Casimir inequalities for the spin-(1, ½, ½) Heisenberg diamond chain

Each cell n ∈ ℤ has spins aₙ, bₙ and cₙ of lengths 1, ½ and ½ (ħ = 1), and

H = Σₙ [2 (aₙ·bₙ + aₙ·cₙ + bₙ·aₙ₊₁ + cₙ·aₙ₊₁) + 3 bₙ·cₙ].

Bound the ground-state energy per cell, e, in exact rationals by adding angular momenta.

Bounds and percentage ranges are rounded outwards (lower ends down, upper ends up), but a fraction's decimal after ≈ is rounded to the nearest. The gap and percentages come from the printed bounds.

Averaged over n, let x = ⟨aₙ·bₙ + aₙ·cₙ + bₙ·aₙ₊₁ + cₙ·aₙ₊₁⟩/4 and y = ⟨bₙ·cₙ⟩, so that e = 8x + 3y. A block here is two groups of spins, with one coupling inside each and one between them. The pairs in a group of total length A add up to [A(A + 1) − Σs(s + 1)]/2, and groups of lengths A ≥ B have a scalar product in [−B(A + 1), AB]. A block's lowest level, averaged over its images under the lattice's symmetries, is a linear inequality on the means, and a linear program combines these.

Single bonds give x ≥ −1 and y ≥ −3/4, so e ≥ −8 − 9/4 = −41/4 = −10.25.

Blocks of three spins:
- b₁·(a₁ + a₂) ≥ −½×(2 + 1), so x ≥ −3/4 (the last optimum had −1).
- With b₁ + c₁ of length 0 or 1, a₁·(b₁ + c₁) + 2 b₁·c₁ is at least 0 − 3/2 = −3/2 or −2 + 1/2 = −3/2, so x + y ≥ −3/4 (was −7/4).
Then e = 5x + 3(x + y) ≥ −15/4 − 9/4 = −6. An optimal point is x = −3/4, y = 0.

Blocks of four spins:
- With b₁ + c₁ of length 0 or 1, (a₁ + a₂)·(b₁ + c₁) + 3 b₁·c₁ is at least 0 − 9/4 = −9/4 or −3 + 3/4 = −9/4, so 4x + 3y ≥ −9/4 (was −3).
Then e = 4x + (4x + 3y) ≥ −3 − 9/4 = −21/4 = −5.25. An optimal point is x = −3/4, y = 1/4. Such blocks of five or six gain nothing in x and y alone.

All two-group blocks of up to six among seven consecutive spins (ordered a₁, b₁, c₁, a₂, …), with 9 unknowns, stay at −21/4.

From above, take products of blocks in which two groups at full length are coupled to their least total spin. The projection theorem gives the moments, and a bond between blocks has their product. Periods of 1, 2 and 3 cells were searched.
- Single spins, repeated every cell: point a₁ up and b₁, c₁ down. Then x = −1/2 and y = 1/4, so e ≤ −13/4 = −3.25.
- Pairs, repeated every cell: couple a₁ with b₁ to total spin ½, pointing up, so that ⟨a₁·b₁⟩ = −1, ⟨aᶻ₁⟩ = 2/3 and ⟨bᶻ₁⟩ = −1/6; point c₁ down. Then x = (−1 − 2×1/3 − 1/9)/4 = −4/9 and y = 1/12, so e ≤ −119/36 ≈ −3.3056.
- Up to five spins, repeated every cell: couple c₁ + b₂ (spin 1) with a₂ to a singlet, so that, for example, ⟨c₁·a₂⟩ = −1. Then x = (−2×1 + 2×0)/4 = −1/2 and y = 0, so e ≤ −4.

Numerically, weighted clusters of 10 spins certify e ≥ −4.921 (0.2 s for the best cluster tried), and a matrix-product state of bond dimension 32 certifies e ≤ −4.855 (1 s). The gap between the rational bounds −21/4 and −4 is 1.25, about 26% of |e| ≈ 4.855. By the numerical bounds, the rational lower bound's own error is 26 to 32% of that gap.

The matrix-product state has x = −0.7007 and y = 0.2500 (uncertified). Its excess over −21/4 is the sum of each inequality's slack times its multiplier:

inequality | slack | multiplier | product
x ≥ −3/4 | 0.0493 | 4 | 0.1972
4x + 3y ≥ −9/4 | 0.1972 | 1 | 0.1972

These products, from the rounded means, add up to 0.3944.

With coupling J on the y bonds, e = 8x + Jy. The inequalities above give:

J | optimal x, y | e ≥
0 to 6 | −3/4, 1/4 | −6 + (1/4)J
6 to 8 | 0, −3/4 | −(3/4)J